Sharing the kinetic energy among the terms of the potential −1/r^(3/2) − 0.25/√r + 0.25 ln r + √r

In the continuum in three dimensions, H = −∇² + V(r) (ħ = 1, mass ½), with V(r) = −1/r^(3/2) − 0.25/√r + 0.25 ln r + √r. Bound the lowest level E for ℓ = 1, ℓ = 3 and ℓ = 5 by splitting H into four one-term problems. Errors, in brackets, are relative to the kinetic energy.

Bounds are rounded outwards (lower ones down, upper ones up), and the scaled levels ε are rounded down. Errors come from the printed numbers.

Give each term a share x of T = −∇². The lowest level of a sum is at least the sum of the lowest levels, which by scaling are ε/x³ for −1/r^(3/2), 0.25^(4/3) ε/x^(1/3) for −0.25/√r, 0.25[ε − ½ ln(0.25/x)] for 0.25 ln r and x^(1/5) ε for √r. Each ε is the level for coefficients of unit size. It depends on λ, where the centrifugal term is (λ² − ¼)/r². Validated node counts bound ε from below. The best shares make ⟨T⟩ equal in the pieces' own ground states. Next, λ²/r² can have its own shares y, so that a piece's kinetic part is proportional to x(−d²/dr² − 1/(4r²)) + yλ²/r², and its own λ is λ√(y/x). The best y make the pieces agree on ⟨1/r²⟩ too. Moments are uncertified, as is a piece's slack, which is its energy in the true state minus its lowest level. Errors are measured from the middle of the true level's interval.

For ℓ = 1, λ = 1.5, and the true level has 2.150884 < E < 2.150885, ⟨T⟩ ≈ 0.809 and ⟨1/r²⟩ ≈ 0.251. With ε = −0.00265371, −0.286611, 1.64114 and 2.30049, equal shares give −0.1698 − 0.0717 + 0.4103 + 1.7434, or E ≥ 1.912 (30%), and ⟨T⟩ ≈ 2.04, 0.0955, 0.500 and 1.39. Shares 0.314, 0.0498, 0.152 and 0.4842 give −0.0857 − 0.1227 + 0.3481 + 1.9899, or E ≥ 2.129 (2.7%), with ⟨T⟩ ≈ 0.819, 0.821, 0.822 and 0.822, and ⟨1/r²⟩ ≈ 0.296, 0.258, 0.247 and 0.238. With both kinds of share:
term | x | y | own λ | ε | level | ⟨1/r²⟩ | share of slack
−1/r^(3/2) | 0.11 | 0.383 | 2.7989 | −0.000108215 | −0.08130 | 0.252 | 73%
−0.25/√r | 0.048 | 0.0513 | 1.5507 | −0.282132 | −0.12226 | 0.252 | 4%
0.25 ln r | 0.18 | 0.143 | 1.3370 | 1.56488 | 0.35016 | 0.252 | 1%
√r | 0.662 | 0.4227 | 1.1986 | 2.17511 | 2.00287 | 0.252 | 22%
This sums to E ≥ 2.1494 (0.18%), so y removes 93% of the error. The radial function r exp(−½r/b) has ⟨H⟩ ≈ 0.25/b² − 0.138473/b^(3/2) − 0.121164/√b + 0.376529 + 0.25 ln b + 2.180949√b. At b = 0.551 that is 0.82345 − 0.33856 − 0.16323 + 0.22752 + 1.61890, so E ≤ 2.169 (2.2%). The radial function r exp(−½(r/b)^1.3) has ⟨H⟩ ≈ 0.7617286/b² − 0.309371/b^(3/2) − 0.160506/√b + 0.2329764 + 0.25 ln b + 1.627609√b. At b = 0.97 that is 0.809574 − 0.323834 − 0.162969 + 0.225362 + 1.603009, so E ≤ 2.15115 (0.033%).

For ℓ = 3, λ = 3.5, and the true level has 3.1544069 < E < 3.1544070, ⟨T⟩ ≈ 0.784 and ⟨1/r²⟩ ≈ 0.0529. With ε = −0.000032362, −0.184006, 2.28414 and 2.95445, equal shares give −0.0021 − 0.0460 + 0.5710 + 2.2391, or E ≥ 2.762 (50%), and ⟨T⟩ ≈ 0.0249, 0.0613, 0.500 and 1.79. Shares 0.105, 0.0369, 0.159 and 0.6991 give −0.027956 − 0.087045 + 0.514465 + 2.750328, or E ≥ 3.1497 (0.60%), with ⟨T⟩ ≈ 0.799, 0.786, 0.786 and 0.787, and ⟨1/r²⟩ ≈ 0.0593, 0.0546, 0.0533 and 0.0523. With both kinds of share:
term | x | y | own λ | ε | level | ⟨1/r²⟩
−1/r^(3/2) | 0.026 | 0.118 | 7.4563 | −0.000000465356 | −0.0264768 | 0.0525
−0.25/√r | 0.027 | 0.039 | 4.2065 | −0.165566 | −0.0869167 | 0.0529
0.25 ln r | 0.15 | 0.161 | 3.6261 | 2.31361 | 0.5145493 | 0.0530
√r | 0.797 | 0.682 | 3.2377 | 2.88095 | 2.7531342 | 0.0529
This sums to E ≥ 3.15429 (0.015%), so y removes 98% of the error. The radial function r³ exp(−½(r/b)^1.5) has ⟨H⟩ ≈ 1.8236012/b² − 0.2/b^(3/2) − 0.14302755/√b + 0.2843529 + 0.25 ln b + 1.78350915√b. At b = 1.52 that is 0.7893011 − 0.1067246 − 0.1160107 + 0.3890305 + 2.1988578, so E ≤ 3.154455 (0.0061%).

For ℓ = 5, λ = 5.5, and the true level has 3.7817764 < E < 3.7817765, ⟨T⟩ ≈ 0.848 and ⟨1/r²⟩ ≈ 0.0246. With ε = −0.00000262734, −0.141309, 2.67263 and 3.44244, equal shares give −0.0002 − 0.0353 + 0.6682 + 2.6089, or E ≥ 3.241 (64%), and ⟨T⟩ ≈ 0.00202, 0.0471, 0.500 and 2.09. Shares 0.0552, 0.0286, 0.147 and 0.7692 give −0.01562 − 0.07277 + 0.60178 + 3.26644, or E ≥ 3.7798 (0.23%), with ⟨T⟩ ≈ 0.849, 0.848, 0.850 and 0.849, and ⟨1/r²⟩ ≈ 0.0264, 0.0252, 0.0249 and 0.0245. With both kinds of share:
term | x | y | own λ | ε | level | ⟨1/r²⟩
−1/r^(3/2) | 0.013 | 0.0594 | 11.757 | −0.0000000334523 | −0.0152264 | 0.0247
−0.25/√r | 0.02 | 0.0298 | 6.7136 | −0.125243 | −0.0726658 | 0.0246
0.25 ln r | 0.13 | 0.15 | 5.9079 | 2.73624 | 0.6023192 | 0.0246
√r | 0.837 | 0.7608 | 5.2437 | 3.38568 | 3.2673149 | 0.0247
This sums to E ≥ 3.781741 (0.0042%), so y removes 98% of the error. The radial function r⁵ exp(−½(r/b)^1.5) has ⟨H⟩ ≈ 2.343299/b² − 0.1304348/b^(3/2) − 0.124976/√b + 0.350114 + 0.25 ln b + 2.027760265√b. At b = 1.66 that is 0.8503771 − 0.0609862 − 0.0970002 + 0.4768184 + 2.6125863, so E ≤ 3.781796 (0.0023%).